Three strictly correlated electrons in an exponential cloud with a Gaussian core

In continuous three-dimensional space, three electrons have a density ρ that is the sum of a part ∝ exp(−r²), holding 1, and a part ∝ exp(−0.4r), holding 2. Pairs at distance d repel with w = 1/d. V is the least mean repulsion of any plan, a joint distribution of the 3 positions with density ρ.

Bounds on V and on integrals are rounded outwards (lower ones down, upper ones up), and percentages come from the printed numbers unless stated otherwise. The tangent's constant term is rounded down.

For a closed-form bound, project each position stereographically to a unit vector X in four dimensions, with r = 3.8 on the equator. Then 1/d = cc′/|X − X′| for c² = 7.6/(14.44 + r²). By its tangent in |X − X′|² near 1.75², 1/|X − X′| is at least 0.6705 + 0.1866 X·X′. The pair sums are squares of Σc and ΣcX less self-terms, and a mean square is at least the squared mean. With ∫ρc ≥ 1.444, ∫ρc² ≤ 0.8038 and |∫ρcX| ≥ 0.40, this gives V ≥ ½[0.6705(1.444² − 0.8038) + 0.1866(0.40² − 0.8038)] ≥ 0.369.

Upper bounds. The mean number N(r) within r is 1, 2 at r = 1.85, 6.69. Cut ρ into 1200 thin shells of equal weight, deal them into 400 equally likely configurations, optimize each one's angles and rotate it at random. Placing electrons at N(r) = t, 1 + t, 2 + t for 0 < t < 1 gives V ≤ 0.40088, the zigzag t, 2 − t, 2 + t gives 0.37305, and annealing the deal gives 0.37305 (1 s).

Lower bounds. Suppose w ≥ g = u(r) + u(r′) + Σ_{l≤L} K_l(r, r′) P_l(cos θ) at all radii and mutual angles θ, where each kernel K_l is positive semidefinite. Summed over all pairs and self-pairs, its term is a sum of squared multipole moments, which average at least those of ρ (zero for l > 0). So V ≥ 2∫ρu + ½∬ρρK₀ − ½Σ∫ρK_l(r, r). A semidefinite program finds g in 18 radial splines, and interval arithmetic checks it everywhere, lowering it slightly where needed. Gaps to the best plan are relative to its repulsion:
L | unknowns | V ≥ | gap | time | g at r = r′ = 4.3
0 | 171 | 0.35509 | 4.8% | 4 s | 0.116
1 | 342 | 0.37271 | 0.091% | 7 s | 0.154 + 0.041 cos θ
2 | 513 | 0.37272 | 0.088% | 7 s | 0.153 + 0.040 cos θ
3 | 684 | no gain | 0.088% | 7 s | 0.153 + 0.040 cos θ
Terms of g under 0.0005 in size are left out.

So 0.37272 ≤ V ≤ 0.37305. What follows is uncertified. In the best plan, multipole fluctuations account for 29% of the unrounded gap (l = 0), 17% (l = 1) and 3% (l = 2). The rest is any other l, w − g on the plan's pairs, and discretization.

The bound's derivative approximates the Kantorovich potential v = δV/δρ; a trap −v would balance the repulsion. The last three columns are averages over the best plan, for an electron at r and for the count within r:
r | N(r) | ρ | v − v(13) | r² × outward force | distance to nearest neighbour | count's variance
0.7 | 0.20 | 0.11 | 0.375 | 0.01 | 6.3 | 0.16
1.2 | 0.62 | 0.046 | 0.361 | 0.05 | 4.9 | 0.24
1.6 | 0.89 | 0.017 | 0.341 | 0.17 | 3.9 | 0.10
2.8 | 1.21 | 0.0017 | 0.263 | 0.46 | 4.2 | 0.16
4.3 | 1.50 | 0.00091 | 0.190 | 0.75 | 5.3 | 0.25
5.7 | 1.80 | 0.00052 | 0.140 | 1.03 | 6.2 | 0.16
7.2 | 2.10 | 0.00029 | 0.0971 | 1.30 | 7.2 | 0.09
9 | 2.39 | 0.00014 | 0.0575 | 1.53 | 8.7 | 0.24
13 | 2.78 | 2.8×10⁻⁵ | 0 | 1.85 | 12 | 0.17

How closely the rounded series for g follow w at r = r′ = 4.3:
θ | w | L = 1 | L = 2
15° | 0.891 | 0.194 | 0.192
30° | 0.449 | 0.190 | 0.188
45° | 0.304 | 0.183 | 0.181
60° | 0.233 | 0.175 | 0.173
75° | 0.191 | 0.165 | 0.163
90° | 0.164 | 0.154 | 0.153
105° | 0.147 | 0.143 | 0.143
120° | 0.134 | 0.134 | 0.133
150° | 0.120 | 0.118 | 0.118
180° | 0.116 | 0.113 | 0.113

Each program's dual is a relaxed pair distribution. In any plan 3 + 2⟨Σ_{i<j} P_l(cos θ)⟩ is a mean square, but these distributions need to keep it nonnegative only for l ≤ L:
l | L = 1 | L = 2 | plan
1 | 0.5 | 0.5 | 0.6
2 | 4 | 4 | 4
3 | 1.3 | 1.5 | 1.5
4 | 4 | 4 | 3
5 | 2.5 | 2.2 | 3
6 | 4 | 4 | 3

Some of the plan's configurations, as radii and angles from the outermost, with their repulsion before rounding:
7.5 at 0°, 6.0 at 151°, 0.54 at 80°: repulsion 0.369
8.4 at 0°, 5.2 at 143°, 0.83 at 72°: repulsion 0.368
9.8 at 0°, 4.3 at 140°, 1.1 at 61°: repulsion 0.370
12 at 0°, 3.3 at 135°, 1.3 at 57°: repulsion 0.377
16 at 0°, 2.2 at 114°, 1.6 at 72°: repulsion 0.386